Anisotropic three-photon Rabi model with a Kerr term: seventh level of a sector

A doublet (σz = ±1, σ₊ = σ₋† = |↑⟩⟨↓|) couples to an untruncated oscillator a. In units of a's quantum,
H = a†a + 0.5σz + 0.5a†²a² + 0.02(a³σ₊ + a†³σ₋) + 0.3(a†³σ₊ + a³σ₋).
Enclose the seventh-lowest eigenvalue E among the states that H connects to |0,↓⟩ (no quanta).

Bounds are rounded outwards (lower ones down, upper ones up). Gaps and percentage errors come from the printed numbers.

a³σ₊ annihilates |0,↓⟩, and a†³σ₊ and a†³σ₋ alternately generate |0,↓⟩, |3,↑⟩, |6,↓⟩, |9,↑⟩, |12,↓⟩, …. In this chain d(n) = ⟨n|H|n⟩ and β(n) = ⟨n−1|H|n⟩², counting sites from 0.
|6j,↓⟩: d(2j) = 6j − 0.5 + 0.5(6j)(6j−1) = 18j² + 3j − 0.5, β(2j) = 0.0004(6j)(6j−1)(6j−2).
|6j+3,↑⟩: d(2j+1) = (6j+3) + 0.5 + 0.5(6j+3)(6j+2) = 18j² + 21j + 6.5, β(2j+1) = 0.09(6j+3)(6j+2)(6j+1).
Thus d = −0.5, 6.5, 20.5, 45.5, 77.5, 120.5, 170.5, 231.5, … and β = 0, 0.54, 0.048, 45.36, 0.528, 245.7, 1.9584, 718.2, ….

For any weight q > 0, a link can lower the energy by at most qψ(n)² + (β/q)ψ(n−1)², by a completed square. So H ≥ diag R, with R(n) = d(n) − q(n) − β(n+1)/q(n+1) and q(0) = 0. For the tail, q(2j) = 0.16(6j)(6j−1) and q(2j+1) = 0.16(6j+3)(6j+2) give
R(2j) = 18j² + 3j − 0.5 − 0.16(6j)(6j−1) − 0.5625(6j+1) = 12.24j² + 0.585j − 1.0625,
R(2j+1) = 18j² + 21j + 6.5 − 0.16(6j+3)(6j+2) − 0.0025(6j+4) = 12.24j² + 16.185j + 5.53.
Beyond site 9, R(n) ≥ R(10) = 307.8625 ≥ x = 160.439, so there the pivots of H − x, eliminated inwards by p(n) = d(n) − x − β(n+1)/p(n+1), are at least q(n). From q(10) = 139.2, rounding down:
p(9): 218.061 − 9.744/139.2 → 217.991
p(8): 139.061 − 1579.5/217.991 → 131.815
p(7): 71.061 − 4.8576/131.815 → 71.024
p(6): 10.061 − 718.2/71.024 → −0.052
p(5): −39.939 + 1.9584/0.052 → −2.278
p(4): −82.939 + 245.7/2.278 → 24.918
p(3): −114.939 − 0.528/24.918 → −114.961
p(2): −139.939 + 45.36/114.961 → −139.545
p(1): −153.939 + 0.048/139.545 → −153.939
p(0): −160.939 + 0.54/153.939 → −160.936
With six negative pivots, Sylvester's law of inertia allows at most six levels below x, so E ≥ 160.439.

Cutting the chain after site 9 can only raise each level (Ritz). At x = 160.441, rounding up:
p(9): 218.059 → 218.059
p(8): 139.059 − 1579.5/218.059 → 131.816
p(7): 71.059 − 4.8576/131.816 → 71.023
p(6): 10.059 − 718.2/71.023 → −0.053
p(5): −39.941 + 1.9584/0.053 → −2.99
p(4): −82.941 + 245.7/2.99 → −0.767
p(3): −114.941 + 0.528/0.767 → −114.252
p(2): −139.941 + 45.36/114.252 → −139.543
p(1): −153.941 + 0.048/139.543 → −153.94
p(0): −160.941 + 0.54/153.94 → −160.937
Seven are negative, so E < 160.441.

Likewise, with more digits and enough sites to converge, for levels 1 to 8:
level | uncoupled | lower | upper
1 | −0.5 | −0.5764 | −0.5763
2 | 6.5 | 6.5725 | 6.5726
3 | 20.5 | 18.8041 | 18.8042
4 | 45.5 | 47.1806 | 47.1807
5 | 77.5 | 72.4089 | 72.4090
6 | 120.5 | 125.5615 | 125.5616
7 | 170.5 | 160.4406 | 160.4407
8 | 231.5 | 241.5116 | 241.5117
Levels 1 and 2 stay at least 7.14 apart.

Levels 6 to 8 have the mean spacing D ≈ 58.0. Each row is a separate certificate, whose pivots keep more digits than the worked ones.
last site kept | lower (pivots) | upper (chain cut there) | gap/D | time
6 | 159.8 | 170.6 | 0.19 | 7 ms
7 | 160.4384 | 160.4453 | 1.2e-4 | 6 ms
8 | 160.44041 | 160.44091 | 8.6e-6 | 7 ms
9 | 160.440669572 | 160.440669654 | 1.4e-9 | 6 ms

The uncertified eigenvector's largest weights are 87% on |18,↓⟩ and 12% on |21,↑⟩, with ⟨a†a⟩ ≈ 18.4 and ⟨σz⟩ ≈ −0.749. Second-order perturbation theory about site 6 gives 170.5 + 1.9584/50 − 718.2/61 ≈ 158.765, which is too low by 2.9% of D.